Randomly frozen atoms in a harmonic dice lattice: the zero-point energy

Atoms of mass 1 on the infinite dice lattice (a triangular array of A sites, with a B site in every triangle joined to its corners) have one displacement x each. An A site (1/3 of all) has 6 neighbours, and a B site has 3 neighbours. A bond costs ½K(x_i − x_j)², with K = 1. Independently, with probability 1/2, each B atom is frozen in place.
Bound the quantum ground-state energy per atom, e, with ħ = 1.

Bounds and ranges are rounded outwards (lower ends down, upper ends up). Gaps come from the printed bounds.

Let ξ = 1 or 0 be the factor on a B atom's inverse mass, so that ξ_k = ⟨ξᵏ⟩ = 1/2 for every k ≥ 1. With D the force-constant matrix in mass-weighted coordinates, e = ½ tr √D per atom. This is 0.948 to 0.949 if every ξ = 1. It is jointly concave in the ξ's and, as a trace norm, jointly convex in their square roots. By Jensen's inequality, the uniform crystal with ξ = 1/2 gives e ≤ 0.787, and that with ξ = 1/4 = ⟨√ξ⟩² gives e ≥ 0.673.

At most μ₀ = 2/3 mode per atom can have ω > 0. The moments μ_k = tr Dᵏ per atom are sums over closed walks on the atoms. Staying has the weight 6/m on A and 3/m on B, and stepping along a bond −K/m. Using one B atom j times brings a factor ξ_j:
μ₁ = 2 + 2ξ₁ = 3
μ₂ = 12 + 4ξ₁ + 6ξ₂ = 17
μ₃ = 72 + 36ξ₁ + 18ξ₂ + 18ξ₃ = 108
μ₄ = 432 + 288ξ₁ + 156ξ₂ + 28ξ₁² + 72ξ₃ + 54ξ₄ = 724

Now 2e sums ω over the modes, and μ_k sums ω²ᵏ. By Hölder's inequality, e ≤ ½√(μ₀μ₁) ≤ 0.7072 and e ≥ ½√(μ₁³/μ₂) ≥ 0.6301. Polynomials that are nonnegative for ω ≥ 0 and have no odd power beyond ω, summed over the modes, do better:
(ω − 1.5)²(ω − 2.5)²(ω² + 8ω + 19.75) = ω⁶ − 20.75ω⁴ + 238.1875ω² − 480ω + 277.734375 ≥ 0, so 960e ≤ 277.734375μ₀ + 238.1875μ₁ − 20.75μ₂ + μ₃, or e ≤ 0.6823.
ω(ω − 2)²(ω − 2.5)²(404ω³ + 3636ω² + 11821ω + 14580) = 404ω⁸ − 8682ω⁶ + 72845.25ω⁴ − 360575ω² + 364500ω ≥ 0, so 729000e ≥ 360575μ₁ − 72845.25μ₂ + 8682μ₃ − 404μ₄, or e ≥ 0.6701.

Such polynomials with n double roots need the moments up to μ_2n, and the best roots are Gauss nodes. The moments are exact, from an expansion in the fluctuations of ξ with the listed number of terms.
n | μ_2n/μ_(2n−1) | terms | e ≥ | e ≤ | gap/upper bound | seconds from n − 1 to n
2 | 6.70 | 59 | 0.6744 | 0.6821 | 1.1% | 0.002
3 | 7.01 | 239 | 0.67884 | 0.68100 | 0.32% | 0.002
4 | 7.19 | 904 | 0.68028 | 0.68070 | 0.062% | 0.004
5 | 7.34 | 3204 | 0.680526 | 0.680671 | 0.021% | 0.007
6 | 7.47 | 10964 | 0.680624 | 0.680659 | 0.0051% | 0.02
8 | 7.68 | 123400 | 0.680653 | 0.680657 | 0.00059% | 0.2
In all, 0.680653 ≤ e ≤ 0.680657.

At other probabilities, with n = 9:
probability | μ₁ | μ₂ | e ≥ | e ≤
0.1 | 3.8 | 21 | 0.895268 | 0.895415
0.25 | 3.5 | 19.5 | 0.815369 | 0.815396
0.75 | 2.5 | 14.5 | 0.544829 | 0.544830
0.9 | 2.2 | 13 | 0.462957 | 0.462958